Two electrons in CH₂⁶⁺, with neighbouring nuclei 0.4 bohr apart

Nuclei of charges 6, 1 and 1 are fixed in that order on a line, 0.4 bohr apart. In atomic units and in the continuum, an electron has h = −∇²/2 − Σ Zₖ/rₖ. Bound the lowest level E of H = h₁ + h₂ + 1/r₁₂.

Final and intermediate bounds are rounded outwards (lower ones down, upper ones up). Gaps come from the printed bounds.

1. The united atom. Sharing the kinetic energy and the repulsion as 3/4, 1/8, 1/8 makes H an average of ions of charge 8. Their bare ground state has ⟨r₁₂⟩ = 35/128, so Bazley's projection gives E ≥ −64 + min(128/35, 24) = −2112/35 ≥ −60.35.

2. The two lowest levels e₁ and e₂ of h. With K = (κ² − ∇²)/2, each 1/rₖ is K/κ on e^(−κrₖ) and at most K/(2κ) on its K-orthogonal complement (Coulomb Sturmians). In K's inner product their normalized overlap is S = (1 + κd)e^(−κd) at distance d. So h's nth level is at least −κ²/2 if Σ Zₖ + λₙ ≤ 2κ, where λₙ is the nth largest eigenvalue of SₖₗZₗ.
At κ = 7.05, S is at most 0.2277 (d = 0.4) and 0.0236 (d = 0.8), and λ₁ is at most the largest row sum with the weights 1, 0.27, 0.04:
nucleus 1: 6 + 0.27·0.2277 + 0.04·0.0236 ≤ 6.063
nucleus 2: 1 + (6.04·0.2277)/0.27 ≤ 6.094
nucleus 3: 1 + (0.27·0.2277 + 6·0.0236)/0.04 ≤ 6.077
As 8 + 6.094 ≤ 2·7.05, e₁ ≥ −7.05²/2 ≥ −24.86.
At κ = 4.72, S, rounded up by less than 0.001, is 0.438 and 0.110, and by interlacing λ₂ is at most the largest absolute row sum after removing nucleus 1:
nuclei 2 and 3: 1 + 0.438 = 1.438
As 8 + 1.438 ≤ 2·4.72, e₂ ≥ −11.14. Without repulsion, E ≥ −2·24.86 = −49.72.

3. Projecting on the unknown orbital. With Δ = e₂ − e₁, the dipole sum rule limits each coordinate's variance in h's ground state to 1/(2Δ), so ⟨r₁₂⟩ ≤ √(3/Δ) for two electrons in it. Bazley's bound 2e₁ + min(√(Δ/3), Δ) rises with both levels, so their lower bounds may stand in.
E ≥ −2·24.86 + min(√(13.72/3), 13.72) ≥ −47.59.

4. A trial state. Put both electrons in e^(−s) at nucleus 1, with s = 5.7r. Its kinetic energy is (1/2)·5.7², its self-repulsion is (5/8)·5.7, and its potential is 5.7·v(s), with v = 1/s − (1/s + 1)e^(−2s).
Charge 6 at the centre: v = 1.
Charge 1 at distance 0.4: s = 2.28 and v ≥ 0.42354.
Charge 1 at distance 0.8: s = 4.56 and v ≥ 0.21916.
So E ≤ 5.7² − 11.4·(6 + 0.42354 + 0.21916) + (5/8)·5.7 ≤ −39.67.

Result: −47.59 ≤ E ≤ −39.67. Relative to the trial state's total binding, 39.67, the gaps are 52.1% (united atom), 25.3% (no repulsion) and 20.0% (sum rule). A Gaussian basis gives e₁ ≈ −21.77 and e₂ ≈ −8.59 (uncertified), with which step 3 would give −41.44. Every triplet lies above −24.86 − 11.14 = −36, so at least 3.67 above E.

Second case. Nuclei of charges 6, 1 and 1 are fixed in that order on a line, 1.4 bohr apart.

1. The united atom. As in the last case.

2. The two lowest levels e₁ and e₂ of h.
At κ = 7.01, S is at most 0.0006 (d = 1.4) and 0.0001 (d = 2.8), and λ₁ is at most the largest row sum with the weights 1, 0.01, 0.01:
nucleus 1: 6 + 0.01·0.0006 + 0.01·0.0001 ≤ 6.001
nucleus 2: 1 + (6.01·0.0006)/0.01 ≤ 1.361
nucleus 3: 1 + (0.01·0.0006 + 6·0.0001)/0.01 ≤ 1.061
As 8 + 6.001 ≤ 2·7.01, e₁ ≥ −7.01²/2 ≥ −24.58.
At κ = 4.51, S, rounded up by less than 0.001, is 0.014 and 0.001, and by interlacing λ₂ is at most the largest absolute row sum after removing nucleus 1:
nuclei 2 and 3: 1 + 0.014 = 1.014
As 8 + 1.014 ≤ 2·4.51, e₂ ≥ −10.18. Without repulsion, E ≥ −2·24.58 = −49.16.

3. Projecting on the unknown orbital.
E ≥ −2·24.58 + min(√(14.4/3), 14.4) ≥ −46.97.

4. A trial state. Put both electrons in e^(−s) at nucleus 1, with s = 5.7r. Its kinetic energy is (1/2)·5.7², its self-repulsion is (5/8)·5.7, and its potential is 5.7·v(s), with v = 1/s − (1/s + 1)e^(−2s).
Charge 6 at the centre: v = 1.
Charge 1 at distance 1.4: s = 7.98 and v ≥ 0.12531.
Charge 1 at distance 2.8: s = 15.96 and v ≥ 0.062656.
So E ≤ 5.7² − 11.4·(6 + 0.12531 + 0.062656) + (5/8)·5.7 ≤ −34.49.

Result: −46.97 ≤ E ≤ −34.49. Relative to the trial state's total binding, 34.49, the gaps are 75.0% (united atom), 42.5% (no repulsion) and 36.2% (sum rule). A Gaussian basis gives e₁ ≈ −19.07 and e₂ ≈ −6.03 (uncertified), with which step 3 would give −36.06.

Third case. Nuclei of charges 6, 1 and 1 are fixed in that order on a line, 2 bohr apart.

1. The united atom. As in the last case.

2. The two lowest levels e₁ and e₂ of h.
At κ = 7.01, S is at most 0.0001 (d = 2) and 0.0001 (d = 4), and λ₁ is at most the largest row sum with the weights 1, 0.01, 0.01:
nucleus 1: 6 + 0.01·0.0001 + 0.01·0.0001 ≤ 6.001
nucleus 2: 1 + (6.01·0.0001)/0.01 ≤ 1.061
nucleus 3: 1 + (0.01·0.0001 + 6·0.0001)/0.01 ≤ 1.061
As 8 + 6.001 ≤ 2·7.01, e₁ ≥ −7.01²/2 ≥ −24.58.
At κ = 4.51, S, rounded up by less than 0.001, is 0.002 and 0.001, and by interlacing λ₂ is at most the largest absolute row sum after removing nucleus 1:
nuclei 2 and 3: 1 + 0.002 = 1.002
As 8 + 1.002 ≤ 2·4.51, e₂ ≥ −10.18. Without repulsion, E ≥ −2·24.58 = −49.16.

3. Projecting on the unknown orbital. As in the last case.

4. A trial state. Put both electrons in e^(−s) at nucleus 1, with s = 5.7r. Its kinetic energy is (1/2)·5.7², its self-repulsion is (5/8)·5.7, and its potential is 5.7·v(s), with v = 1/s − (1/s + 1)e^(−2s).
Charge 6 at the centre: v = 1.
Charge 1 at distance 2: s = 11.4 and v ≥ 0.087719.
Charge 1 at distance 4: s = 22.8 and v ≥ 0.043859.
So E ≤ 5.7² − 11.4·(6 + 0.087719 + 0.043859) + (5/8)·5.7 ≤ −33.84.

Result: −46.97 ≤ E ≤ −33.84. Relative to the trial state's total binding, 33.84, the gaps are 78.3% (united atom), 45.3% (no repulsion) and 38.8% (sum rule). A Gaussian basis gives e₁ ≈ −18.75 and e₂ ≈ −5.45 (uncertified), with which step 3 would give −35.39.